Five neutrons in the 0j15/2 shell with pairing and a hexadecapole force: bounds on the lowest I = 1/2 level

Five neutrons occupy one j = 15/2 orbit, a finite basis of 16 states. In MeV,
H = −2 n₀ − 0.56 n₂ + 0.11 n₄ + 0.44 n₆ + 0.16 n₈ − 0.34 n₁₀ − 0.16 n₁₂ + 0.47 n₁₄,
where n_J counts the pairs of angular momentum J = 0, 2, …, 14. The pair energies are those of a hexadecapole–hexadecapole attraction, rounded, with a further 1 MeV of attraction for J = 0. Bound E, the lowest of the two levels with total spin I = 1/2.

Bounds are rounded outwards (lower ones down, upper ones up), and the certificate's collected terms down. Gaps and percentages come from the printed numbers.

⟨H⟩ depends only on the mean n_J ≥ 0, so minimizing it under any conditions that every state obeys bounds E from below. There are 5·4/2 = 10 pairs, so E ≥ 10·(−2) = −20. Written as a sum over pairs, I² fixes X = 6 n₂ + 20 n₄ + 42 n₆ + 72 n₈ + 110 n₁₀ + 156 n₁₂ + 210 n₁₄ at I(I + 1) + 5·3·j(j + 1) = 3/4 + 3825/4 = 957. These sum rules give −8.75, at n₀ = 381/70 and n₁₄ = 319/70.

The square of the rank-k multipole operator (k = 2, …, 15) can't be negative. Recoupled into pairs, it is G_k = 5 + 2 Σ R_k(J) n_J ≥ 0, with R_k(J) = −16{15/2 15/2 J; 15/2 15/2 k} (a 6j symbol). With v particles unpaired (the seniority), the quasi-spin Casimir gives n₀ = (5 − v)(13 − v)/32. Only v = 5 occurs here, so n₀ = 0.

Of these 15 inequalities the minimum violates eight. Each step imposes the violated one that raises the bound most. Only the closest runners-up are named, and bounds come from the unrounded minima.
1. Imposing n₀ ≤ 0 gives E ≥ −3.71, at n₂ = 11/8 and n₁₀ = 69/8. In its place, G₉ (which was −6.1) would give −6.29, G₃ (which was −8.5) would give −6.99 and G₁₅ (which was −5.9) would give −7.04.
2. G₁₀ = 5 + (1560090 n₀ − 747270 n₂ + 527850 n₄ − 449190 n₆ + 474810 n₈ − 515014 n₁₀ − 244902 n₁₂ − 12054 n₁₄)/780045 is −2.01 there. Imposing G₁₀ ≥ 0 gives E ≥ −2.92, at n₂ ≈ 3.60, n₄ ≈ 0.463 and n₁₂ ≈ 5.94. In its place, G₂ (which was −0.89) would give −3.65.
3. G₃ = 5 − (881790 n₀ + 642694 n₂ + 194470 n₄ − 236642 n₆ − 400722 n₈ − 164970 n₁₀ + 294294 n₁₂ + 248430 n₁₄)/440895 is −4.42 there. Imposing G₃ ≥ 0 gives E ≥ −2.91, at n₂ ≈ 2.34, n₄ ≈ 0.767, n₁₀ ≈ 3.22 and n₁₂ ≈ 3.68. In its place, G₈ (which was −1.2) would give −2.92.
Now all 15 hold. For a certificate, subtract the conditions with rounded multipliers, collect terms, and give all 10 pairs the lowest coefficient:
H ≥ H − 2.62 (−n₀) − 0.401 G₁₀ − 0.00178 G₃ − 0.000937 (X − 957)
≥ −1.1172 − 0.1785 n₀ − 0.1789 n₂ − 0.1794 n₄ + 0.6306 n₆ − 0.1532 n₈ − 0.1790 n₁₀ − 0.1791 n₁₂ + 0.2804 n₁₄
≥ −1.1172 − 10·0.1794 ≥ −2.92. The unrounded certificate, which isn't printed, proves the stronger −2.91.
Leaving out one group at a time, the linear program falls to −5.61 without seniority, to −3.71 without the even-rank G_k and to −2.92 without the odd-rank G_k.

Trial states in this sector bound E from above. One of greatest G₂, with n_J ≈ 0, 0.94, 1.12, 2.04, 1.14, 1.82, 1.07, 1.88, gives E ≤ 0.77. The best I = 1/2 vector in 190 determinants (0.1 s), with n_J ≈ 0, 0.65, 0.67, 1.35, 2.60, 2.08, 1.66, 1.00, gives E ≤ 0.22. The best vector's excess of 3.14 MeV over −2.92 comes from the certificate's terms (multiplier times value in the unrounded state), led by 0.401·3.72 for G₁₀ (48%), 0.81·1.35 for n₆ (35%), 0.4598·0.996 for n₁₄ (15%) and 0.0262·2.60 for n₈ (2%).

For O of the form a†a†a† (T1) or a†a†a (T2), the three-body terms of O†O + OO† ≥ 0 cancel, which leaves 40 matrix conditions on the n_J, of size ≤ 8. Step 3 violates 13, above all T2 at rank 27/2. That one implies 157 n₀ − 68 n₂ + 78 n₄ − 18 n₆ + 95 n₈ − 14 n₁₀ + 7 n₁₂ + 35 n₁₄ ≥ 0, where step 3 has −119, and this cut alone gives −2.62. With all 40, a minimum (uncertified) has n_J ≈ 0, 1.70, 1.23, 0.00, 0.62, 2.77, 3.67, 0.00.
conditions | E ≥ | gap | time
sum rules | −8.75 | 363% | <1 ms
linear program | −2.91 | 127% | 2 ms
+ T1 | −2.91 | 127% | 30 ms
+ T2 | −2.25 | 100% | 80 ms
Gaps to the upper bound are shares of the 2.47 MeV spread of the pair energies. So −2.25 ≤ E ≤ 0.22 MeV, with the lower bound from the T2 row, whose own certificate isn't printed.

Adding ⟨H⟩ ≤ 0.22 and extremizing each n_J encloses its mean in the true lowest state.
J | linear program | + T1, T2
0 | 0.00 to 0.00 | 0.00 to 0.00
2 | 0.00 to 3.44 | 0.00 to 2.61
4 | 0.00 to 4.68 | 0.00 to 3.34
6 | 0.00 to 3.86 | 0.00 to 3.01
8 | 0.00 to 5.98 | 0.00 to 3.94
10 | 0.00 to 7.67 | 0.00 to 5.17
12 | 0.00 to 5.46 | 0.00 to 4.99
14 | 0.00 to 3.42 | 0.00 to 2.80